The saturation field of the spin-(1, 3/2) Heisenberg bond-alternating chain with biquadratic exchange

Each cell n ∈ ℤ has spins aₙ and bₙ of lengths 1 and 3/2 (ħ = 1), and

H = H₀ − h Sᶻ_total, with H₀ = Σₙ [aₙ·bₙ + 2 bₙ·aₙ₊₁ − 0.2 (aₙ·bₙ)² − 0.4 (bₙ·aₙ₊₁)²].

Bracket h_sat, the least h at which the polarized state is a ground state.

Bounds and percentage ranges are rounded outwards (lower ends down, upper ends up). Excesses come from the printed numbers.

The polarized state has ⟨H₀⟩ = 3/2 + 2 × 3/2 − 0.2 × 9/4 − 0.4 × 9/4 = 3.15 per cell. A magnon (one spin lowered by a step) of momentum k costs an eigenvalue of h + T, where the Hermitian matrix T has

T_aa = −4.05, T_bb = −2.7, T_ab = √6 (0.45 + 0.9 e^(−ik)).

With u = cos k, det(h + T) = h² − 6.75h − 4.86u + 4.86. This is h(h − 6.75) at k = 0 and h² − 6.75h + 9.72 at k = π. Over all k, the largest root in h occurs at k = 0. Below it a magnon lowers the energy, so h_sat ≥ h₁ = 6.75, where det(h + T) = −4.86(u − 1).

N magnons that change H₀ by E prove h_sat ≥ −E/N. A site named twice is lowered twice. On Bloch sums of the magnon pairs a₁a₁, a₁b₁, b₁b₁ and b₁a₂ with momentum π, H₀ changes by [[−9.9, 0.65√6, 0.2√3, −1.3√6], [0.65√6, −6.25, 1.1√2, 0], [0.2√3, 1.1√2, −6, 2.2√2], [−1.3√6, 0, 2.2√2, −5.75]], with lowest level at most −12.3273, so h_sat ≥ 6.1636, not yet above h₁. Each row below limits the span from the first magnon to the last, in sites ordered a₁, b₁, a₂, …, which cramps the larger N.

N | greatest span | states | momentum | mean span | h_sat ≥ | above h₁?
2 | 48 | 98 | 0 | 1.3 | 6.9072 | yes
3 | 24 | 649 | 0 | 7.8 | 6.8631 | yes
4 | 12 | 884 | 0 | 7.2 | 6.8704 | yes
5 | 8 | 856 | 0 | 6.1 | 6.6833 | no
6 | 6 | 605 | 0 | 4.9 | 6.2735 | no

The two magnons favour a₁a₁ (31%), b₁a₂ (17%) and a₁b₁ (11%), with the rest spread over other configurations.

From above, H is the sum of the translates of

K = a₁·b₁ + 2 b₁·a₂ − (1/5) (a₁·b₁)² − (2/5) (b₁·a₂)² − h[(1/2) (aᶻ₁ + aᶻ₂) + bᶻ₁],

whose polarized state lies below all its states with 1, 2, 3 and 4 magnons beyond h ≈ 7.605, 8.353, 6.764 and 5.883 respectively (no larger number needs more than the highest of these), so h_sat ≤ 8.353. Longer runs of sites, and added terms that cancel between translates, give these upper bounds:

best cluster tried of each length | equal shares | best terms added | excess over 6.9072 | time
a₁b₁a₂ | 8.353 | 7.078 | 2.5% | 0.07 s
b₁…a₃ | 8.355 | 7.030 | 1.8% | 0.2 s
a₁…a₃ | 8.897 | 6.987 | 1.2% | 0.4 s
b₁…a₄ | 7.744 | 6.969 | 0.89% | 6 s

So 6.9072 ≤ h_sat ≤ 6.969, which exceeds h₁ by 2.3 to 3.3%. The lower bound comes from the row with N = 2 and greatest span 48, and the upper from the row b₁…a₄, by separate certificates that are not printed.

With coupling g on (bₙ·aₙ₊₁)², and 2, 3 and 4 magnons kept within spans of only 32, 16 and 10 sites, which can understate or hide their binding:

g | h₁ | reached at | from 2 to 4 magnons | best upper bound on a₁…a₃
−0.2 | 7 | k = 0 | not needed | 7.0001
−0.6 | 6.5 | k = 0 | 7.1169 (N = 2) | 7.1765
−0.8 | 6.25 | k = 0 | 7.4182 (N = 2) | 7.4539
−1.2 | 5.75 | k = 0 | 8.1148 (N = 2) | 8.1288
−1.6 | 5.25 | k = 0 | 8.8600 (N = 2) | 8.8667